Onsager's lower bound for Md⁵¹⁺

Md⁵¹⁺ (tin-like mendelevium) has 50 electrons and a fixed nucleus, with H = Σᵢ(−½∇ᵢ² − 101/rᵢ) + W (continuum, nonrelativistic, atomic units), where W sums 1/rᵢⱼ over 1225 pairs. Bound its lowest energy E by replacing W with a one-electron potential.

Bounds are rounded outwards (lower ones down, upper ones up). Gaps and percentages come from the printed numbers.

The Hartree–Fock determinant [Kr] 4d¹⁰ 4f⁴ ⁵I gives E ≤ −30291. Its repulsion, 6528, is a spherical Hartree energy of 6933 less X = 405 for exchange and self-interaction. Dropping W leaves hydrogenic shells with 2, 8, 18 and 22 electrons, so E ≥ −101²(2/2 + 8/8 + 18/18 + 22/32) ≥ −37617.

Smear each electron into a unit cloud ∝ exp(−|x − xᵢ|²/s²). By Newton's theorem two clouds repel by at most 1/rᵢⱼ, and the 50 clouds minus any screening charge σ have positive Coulomb energy, a square that we drop. If σ is a sum of Gaussians with charges q and radii a,

W ≥ Σᵢu(rᵢ) − D,  u(r) = Σq erf(r/√(a² + s²))/r − 1/(√(2π)s),  D = ΣΣqq′/√(π(a² + a′²)).

The electrons are now independent, so E is at least the sum of the 50 lowest levels of −½∇² − 101/r + u, less D. One Gaussian, with q = 43, a = 0.12 and s = 0.037, makes u = 43 erf(r/√0.015769)/r − 1/(0.037√(2π)) and D = 43²/(0.12√(2π)) ≤ 6147.04. Sturm counts bound the levels from below, per electron: 1s² −4727.28, 2s² −929.98, 2p⁶ −921.77, 3s² −306.58, 3p⁶ −296.43, 3d¹⁰ −273.33, 4s² −153.86, 4p⁶ −148.80, 4d¹⁰ −138.07, 4f⁴ −121.07, so E ≥ −25035.68 − 6147.04 ≥ −31183.

Mean radii run from 0.015 to 0.30, so let each electron take, at each r, the allowed s that makes u largest. Each row refits the parameters (the first four rows start from the later ones), and its gap is measured from −30291.

Gaussians in σ | total charge | allowed widths | E ≥ | gap | gap/X | seconds
1 | 43 | 0.037 | −31183 | 892 | 2.20 | 0.7
4 | 50.25 | 0.032 | −30960 | 669 | 1.65 | 0.5
4 | 50 | 0.02, 0.056 | −30771 | 480 | 1.19 | 0.6
4 | 50.07 | 0.016, 0.035, 0.079 | −30722 | 431 | 1.06 | 0.9
1 | 41.6 | all | −31013 | 722 | 1.78 | 0.4
2 | 48.4 | all | −30705 | 414 | 1.02 | 0.5
3 | 49.7 | all | −30677 | 386 | 0.953 | 2
4 | 49.7 | all | −30675 | 384 | 0.948 | 2

Of the first row's gap, more Gaussians alone remove 25%, free widths alone 19%, and both 57%.

With the single width 0.032, (q, a) = (0.95, 0.031), (5.2, 0.046), (15.4, 0.092), (28.7, 0.24) gives D ≤ 6549.32 and, per electron, the lower bounds 1s² −4678.23, 2s² −909.70, 2p⁶ −894.90, 3s² −303.21, 3p⁶ −292.95, 3d¹⁰ −270.14, 4s² −141.05, 4p⁶ −135.94, 4d¹⁰ −125.53, 4f⁴ −111.52, so E ≥ −24409.90 − 6549.32 ≥ −30960.

The last row's (q, a) = (1.6, 0.014), (5.6, 0.039), (15, 0.096), (27.5, 0.24) gives D ≤ 6745.59 (the unrounded sum of self-energies near 72.9, 321, 935, 1257 and cross terms near 244, 279, 207, 915, 715, 1801). At a few radii, with one term for each Gaussian and the smeared electron's self-energy last, adding the terms as rounded:

r | best s | u(r) | screened charge 101 − ru
0.01 | 0.010 | 94 + 154 + 175 + 129 − 40 = 512 | 95.9
0.02 | 0.013 | 69 + 142 + 172 + 129 − 31 = 481 | 91.4
0.05 | 0.022 | 31.8 + 99.2 + 158.2 + 126.9 − 18.1 = 398.0 | 81.1
0.1 | 0.035 | 16.0 + 55.6 + 125.0 + 121.0 − 11.4 = 306.2 | 70.4
0.2 | 0.063 | 8.0 + 28.0 + 74.0 + 102.5 − 6.3 = 206.2 | 59.8
0.5 | 0.18 | 3.20 + 11.20 + 29.98 + 53.99 − 2.22 = 96.15 | 52.9

Its lowest levels, beside those of the bare nucleus:

subshell | electrons | −101²/2n² | level ≥ | running sum
1s | 2 | −5101 | −4604.11 | −9208.22
2s | 2 | −1275 | −894.59 | −10997.40
2p | 6 | −1275 | −872.89 | −16234.74
3s | 2 | −567 | −299.18 | −16833.10
3p | 6 | −567 | −288.31 | −18562.96
3d | 10 | −567 | −267.74 | −21240.36
4s | 2 | −319 | −135.48 | −21511.32
4p | 6 | −319 | −130.24 | −22292.76
4d | 10 | −319 | −120.54 | −23498.16
4f | 4 | −319 | −107.78 | −23929.28

So E ≥ −23929.28 − 6745.59 ≥ −30675, and the gap of 384 is 1.3% of the upper bound's size and 5.9% of the repulsion. Deleting each Gaussian in turn, without refitting, costs 65, 357, 1068 and 1321.

Evaluating each step in the determinant splits the gap (uncertified):

source | first row | last row
smearing | 400 | 169
square: clouds about their spherical mean | 275 | 212
square: that mean minus σ | 198 | 1
the rest: orbital relaxation, mesh and rounding | 19 | 2

The hole energy, u minus the potential of σ, stands in for exchange. Per electron:

orbital | ⟨r⟩ | s there | exchange | hole energy | ratio
1s | 0.015 | 0.012 | −35.7 | −54.6 | 1.5
2s | 0.062 | 0.025 | −15.0 | −26.0 | 1.7
2p | 0.053 | 0.023 | −15.0 | −28.9 | 1.9
3s | 0.15 | 0.049 | −7.57 | −13.8 | 1.8
3p | 0.14 | 0.046 | −7.43 | −14.6 | 2.0
3d | 0.12 | 0.040 | −7.32 | −15.6 | 2.1
4s | 0.30 | 0.092 | −4.04 | −7.53 | 1.9
4p | 0.30 | 0.092 | −3.86 | −7.73 | 2.0
4d | 0.29 | 0.089 | −3.51 | −7.91 | 2.3
4f | 0.26 | 0.080 | −3.66 | −8.08 | 2.2

Summed over the determinant's electrons, hole energies overshoot exchange by 38, 105, 138 and 92 in shells n = 1, 2, 3 and 4. The gap is 3.7 times the 4f orbital's binding energy, 105, far too coarse for ionization energies.